A particle in a heptomino

· A · · · ·
B C D E F G

A to G are unit squares. Bound the lowest eigenvalue λ of the continuum −∇² in the lettered region, with ψ = 0 on its walls. Is the five-point finite-difference eigenvalue a bound here?

Bounds are rounded outwards (lower ones down, upper ones up). Gaps and percentages come from the printed bounds.

Enlarging the region lowers λ, so the enclosing 6×2 box gives λ ≥ π²(1/36 + 1/4) ≥ 2.741. Rounding it into a disc of the same area 7 also lowers it (Faber–Krahn), so λ ≥ 2.4048²π/7 ≥ 2.595. Along a wall-to-wall chord of length ℓ, the kinetic energy is at least π²/ℓ² per unit probability. Summed over the axis-parallel chords through a point, 1/ℓ² is 1/36 + 1/4 = 5/18 in C; 1/36 + 1 = 37/36 in B, D, E, F and G; 1/4 + 1 = 5/4 in A. So λ ≥ 5π²/18 ≥ 2.741.

The inscribed 6×1 rectangle BCDEFG gives λ ≤ 37π²/36 ≤ 10.15. A better trial state mixes the normalized ground states of two rectangles, each extended by zero: u₁ on BCDEFG (6×1, level 10.15) and u₂ on AC (1×2, level 12.34). Where they overlap, (∫uᵢuⱼ, ∫∇uᵢ·∇uⱼ) is (0.219, 0.601) for u₁u₂. These are rounded to the safe side, and ψ = 2u₁ + u₂ has ∫ψ² ≥ 5.876 and ∫|∇ψ|² ≤ 55.344, so λ ≤ 9.419.

Hersch's method gives each shared edge its own number p, and adds p∫ψ² over that edge to the energy on one side and −p∫ψ² on the other, which changes nothing in total. Each square then separates into intervals with these Robin coefficients at their ends (∞ at walls), and λ is at least the lowest square's level. The table gives each interval's two coefficients and its ground state, with rounded constants and coordinates measured within the square, and adds up the exact levels, each rounded down.

square | x ends: ground state | y ends: ground state | level ≥
A | (∞, ∞): sin(πx) | (−1.7, ∞): sinh(1.55(1−y)) | 9.86 − 2.42 = 7.44
B | (∞, −1.7): sinh(1.55x) | (∞, ∞): sin(πy) | −2.42 + 9.86 = 7.44
C | (1.7, 1.5): cos(1.58x − 0.82) | (∞, 1.7): sin(2.22y) | 2.49 + 4.94 = 7.43
D | (−1.5, 1.5): exp(−1.5x) | (∞, ∞): sin(πy) | −2.25 + 9.86 = 7.61
E | (−1.5, 1.5): exp(−1.5x) | (∞, ∞): sin(πy) | −2.25 + 9.86 = 7.61
F | (−1.5, 1.7): sinh(1.49(1−x) + 1.4) | (∞, ∞): sin(πy) | −2.23 + 9.86 = 7.63
G | (−1.7, ∞): sinh(1.55(1−x)) | (∞, ∞): sin(πy) | −2.42 + 9.86 = 7.44

Hence λ ≥ 7.43, set by C. Subdividing tightens this. Each row below uses the optimal p on its grid for the lower bound, and Rayleigh–Ritz with piecewise biquadratic functions for the upper one. Graded parts grow as 1:3:5:… from both ends.

parts per side | numbers p | functions | lower | upper | gap/upper | time
1 | 6 | 13 | 7.46 | 8.35 | 11% | 7 ms
2 equal | 40 | 81 | 7.57 | 8.22 | 7.9% | 10 ms
4 equal | 192 | 385 | 7.81 | 8.14 | 4.1% | 20 ms
8 equal | 832 | 1665 | 7.96 | 8.12 | 2.0% | 80 ms
8 graded | 832 | 1665 | 8.032 | 8.099 | 0.83% | 80 ms
16 graded | 3456 | 6913 | 8.076 | 8.096 | 0.25% | 0.3 s

The certificate's 7.43 closes 88% of the gap between the chords' 2.741 and the upper bound 8.096.

On a box, the five-point Laplacian always underestimates λ. On this region it gives, in floating point:

spacing | inner points | eigenvalue | verdict
1/2 | 13 | 7.775 | too low
1/3 | 40 | 8.160 | too high
1/4 | 81 | 8.219 | too high
1/6 | 205 | 8.214 | too high
1/8 | 385 | 8.192 | too high
1/12 | 913 | 8.162 | too high
1/16 | 1665 | 8.145 | too high
1/24 | 3841 | 8.126 | too high

It errs on both sides, so it is no bound of either kind.